Temple and Schur bounds for Mn₄ as a butterfly

Site 1 is Mn³⁺ (s = 2); sites 2, 3, 4 are Mn²⁺ (s = 5/2). H = Σ J Sᵢ·Sⱼ over 5 bonds (model values, cm⁻¹):
J = 6 on 2–3, 2–4
J = 2 on 1–2
J = −2 on 1–3, 1–4
Bound E(S), the lowest energy of total spin S, and find the ground state's spin.

Bounds are rounded outwards (lower ones down, upper ones up), and the squared elements w and the terms of Schur's sum are rounded up. Errors and differences come from the printed numbers.

With S(…) summing spins, H is H₀ = −2 S₁·S(3,4) + 6 S(1,3,4)·S₂ plus V = −4 S₁·S₂. If S(3,4) and S(1,3,4) have spins a and b, H₀ has Kambe's levels ε = a(a+1) − 4 b(b+1) + 3 S(S+1) − 20.25. Also −4 S₁·S₂ ≥ −4×2×(5/2) = −20.

By Weyl, a sector's nth level is at least its nth ε − 20; ρ is this bound for n = 2. Its first Kambe state has ⟨H⟩ = η ≥ E, where each bond of V adds J × projection factors × the dot product of the groups it joins. V's squared elements w to other states follow from 6j symbols, and only nonzero ones are listed. Temple gives E ≥ η − Σw/(ρ − η) if η < ρ. The Schur complement gives E ≥ L if L < ρ and Σ w/(ε − 20 − L) ≤ η − L.

S = 9/2, 20 multiplets: (a, b) = (5, 7) at ε = −140, (4, 6) at −94, (5, 6) at −84, (3, 5) at −54, …
  η = −140 − 4×(2/7)×(−20) = −820/7, between −117.14286 and −117.14285, and ρ = −114.
  To (5, 6) at −84: w = 4²×3375/1274 < 42.387
  Temple: E ≥ −117.14286 − 42.387/3.14285 ≥ −130.630.
  Schur: L = −119.822 works, as 42.387/15.822 ≤ 2.679 ≤ 2.67914.

S = 7/2, 22 multiplets: (a, b) = (4, 6) at ε = −121, (5, 6) at −111, (3, 5) at −81, (4, 5) at −73, …
  η = −121 − 4×(1/3)×(−35/2) = −293/3, between −97.6667 and −97.6666, and ρ = −131.
  To (4, 5) at −73: w = 4²×455/198 < 36.77
  Temple fails, as η ≥ ρ.
  Schur: L = −131.001 works, as 36.77/38.001 ≤ 0.9677 ≤ 33.3343. Only L < ρ stops L from rising, although V doesn't couple the first state to the second.

S = 11/2, 15 multiplets: (a, b) = (5, 7) at ε = −107, (4, 6) at −61, (5, 6) at −51, (3, 5) at −21, …
  η = −107 − 4×(2/7)×(−29/2) = −633/7, between −90.4286 and −90.4285, and ρ = −81.
  To (5, 6) at −51: w = 4²×3200/637 < 80.38
  Temple: E ≥ −90.4286 − 80.38/9.4285 ≥ −98.954.
  Schur: L = −93.934 works, as 80.38/22.934 ≤ 3.5049 ≤ 3.5054.

S = 5/2, 21 multiplets: (a, b) = (3, 5) at ε = −102, (4, 5) at −94, (5, 5) at −84, (2, 4) at −68, …
  η = −102 − 4×(2/5)×(−15) = −78, and ρ = −114.
  To (3, 4) at −62: w = 4²×11/6 < 29.34
  Temple fails, as η ≥ ρ.
  Schur: L = −114.001 works, as 29.34/32.001 ≤ 0.9169 ≤ 36.001. Only L < ρ stops L from rising, although V doesn't couple the first state to the second.

Diagonalization certifies −118.11336 ≤ E(9/2) ≤ −118.11335. Errors from that upper end, relative to η − E ≈ −117.14285 + 118.11335 = 0.9705, with Schur and Ritz keeping the lowest Kambe states exactly:
  Weyl: ≥ −160 (4316%)
  Temple: ≥ −130.630 (1290%)
  1 to 2 states: ≥ −119.822 (176%), ≤ −117.14285 (100%)
  3 to 5 states: ≥ −118.126 (1.3%), ≤ −118.080 (3.4%)
  9 states: ≥ −118.11349 (0.014%), ≤ −118.11266 (0.071%)
Second-order perturbation theory, −117.14285 − 42.387/56 ≈ −117.900, is too high by 22% of η − E.

For other spins Weyl gives E(3/2) ≥ −103 from (2, 4), E(13/2) ≥ −88 from (5, 7), E(1/2) ≥ −84 from (1, 3), and no less for the rest. That leaves S = 7/2 and 9/2 open. With every sector diagonalized, E(9/2) ≤ −118.11335 and any other spin has E ≥ −98.6821, so 9/2 is lowest, by at least 19.43125 cm⁻¹.